Stark shift of trifluoroacetyl chloride at 80 kV/cm

Treat trifluoroacetyl chloride (SMILES O=C(Cl)C(F)(F)F) as a rigid rotor with principal axes a, b and c, ignoring nuclear spin. Its calculated dipole (B3LYP/def2-SVPD) is 0.31 D along the a axis and 0.78 D along the b axis. With no angular momentum about the field, a state is a function of the field's direction n = (x, y, z) in the frame (a, b, c). In GHz, with its rounded rotational constants, a coupling of 0.5034 per D·kV/cm and L = −i n×∇ on the unit sphere,

H = 3.34 L_x² + 1.78 L_y² + 1.46 L_z² − 12.5x − 31.4y.

Bound its lowest eigenvalue E, and how well 80 kV/cm orients the dipole. All claims are about this model, not about experiment.

Bounds, including derived ones and any figure marked "at least", are rounded outwards (lower ones down, upper ones up), and the field term's minimum is rounded down. Gaps and percentages come from the printed bounds.

The field term alone gives E ≥ −33.7966. To use the kinetic energy, take Barta's bound E ≥ min Hψ/ψ with ψ = exp(k·n). The linear part of this local energy is (3.24k_x − 12.5)x + (4.8k_y − 31.4)y, when k_z = 0, and the rest is −3.34(n×k)_x² − 1.78(n×k)_y² − 1.46(n×k)_z². Cancelling the linear part, with k ≈ (3.86, 6.54, 0), proves E ≥ −170, worse than before. The better choice k = (0.9, 2, 0) has

Hψ/ψ ≈ −9.584x − 21.8y − 5.84x² + 5.256xy − 1.183y² − 14.802z².

Add 14.81(x² + y² + z² − 1), which is zero, and complete the squares:

8.97(x + 0.293y − 0.5342)² + 12.86(y − 0.7386)² + 0.0082z² − 24.383.

Done in exact fractions, this gives E ≥ −24.39.

From above, k = (1.1, 2.5, 0) has |⟨n⟩| = coth 2|k| − 1/(2|k|) = 0.816973, with |k| = 2.73130, and energy (0.816973/2.73130)(1.62·1.1² + 2.4·2.5² − 12.5·1.1 − 31.4·2.5). Hence E ≤ −22.52.

For a convergent ladder, keep the spherical harmonics up to J, and within the rest replace the field term by its minimum, about −33.7966. That lowers H and leaves only shell J + 1 coupled; higher shells lie above 1.46(J + 2)(J + 3) − 33.7966. At J = 0 the coupled levels solve E = −12.5²/[3(−30.56 − E)] − 31.4²/[3(−29.00 − E)], the rest of shell 1 lies at −28.68, and the bound is the least of all these.

J | lower | Ritz (upper) | gap/|E| | time
0 | −40 | 0 | 177% | 5 ms
1 | −33 | −17 | 71% | 5 ms
2 | −25.7 | −21.6 | 18% | 7 ms
3 | −22.84 | −22.53 | 1.4% | 8 ms
4 | −22.655 | −22.639 | 0.071% | 9 ms
5 | −22.64745 | −22.64692 | 0.0023% | 9 ms
6 | −22.647265 | −22.647251 | 6.2×10⁻⁵% | 10 ms
7 | −22.647261 | −22.647260 | 4.4×10⁻⁶% | 10 ms

So the exponentials miss E by 7.7% from below and 0.56% from above, and the ladder passes them at J = 3 and J = 3. Second-order perturbation theory, −(12.5²/3.24 + 31.4²/4.8)/3 = −84.5, is too low by at least 61. Harmonic libration about the field, with quanta 9.934 and 14.54, gives half their sum less 33.7966, or −21.56, too high by at least 1.0. Taken alone, the dipole along a gives [−6.9807, −6.9806] and the dipole along b gives [−20.472, −20.471]; their sum is too low by at least 4.8.

E is concave in the field, and its slope against the relative field is −√(12.5² + 31.4²)⟨cos⟩, for the angle between dipole and field. At 79.2 and 80.8 kV/cm it is at least −22.3709 and −22.92394, against at most −22.64726 midway. So (−22.3709 + 22.64726)/0.01 ≤ √(12.5² + 31.4²)⟨cos⟩ ≤ (−22.64726 + 22.92394)/0.01, and for trifluoroacetyl chloride ⟨cos⟩ lies in [0.81771, 0.81867]. The last Ritz state has ⟨n⟩ = (0.335, 0.747, 0), uncertified, for a dipole along (0.37, 0.929, 0). The next eigenvalue of this H, 3.24 above E without a field, lies in [−12.67242, −12.67240] by the last row's matrices, which is 9.97484 to 9.97487 above it.

Gaps and ratios use the printed bounds unless stated. Intermediate decimals and uncertified values are each rounded from full precision. The comparisons with E use the table's best bounds, which are tighter than the worked exponentials'.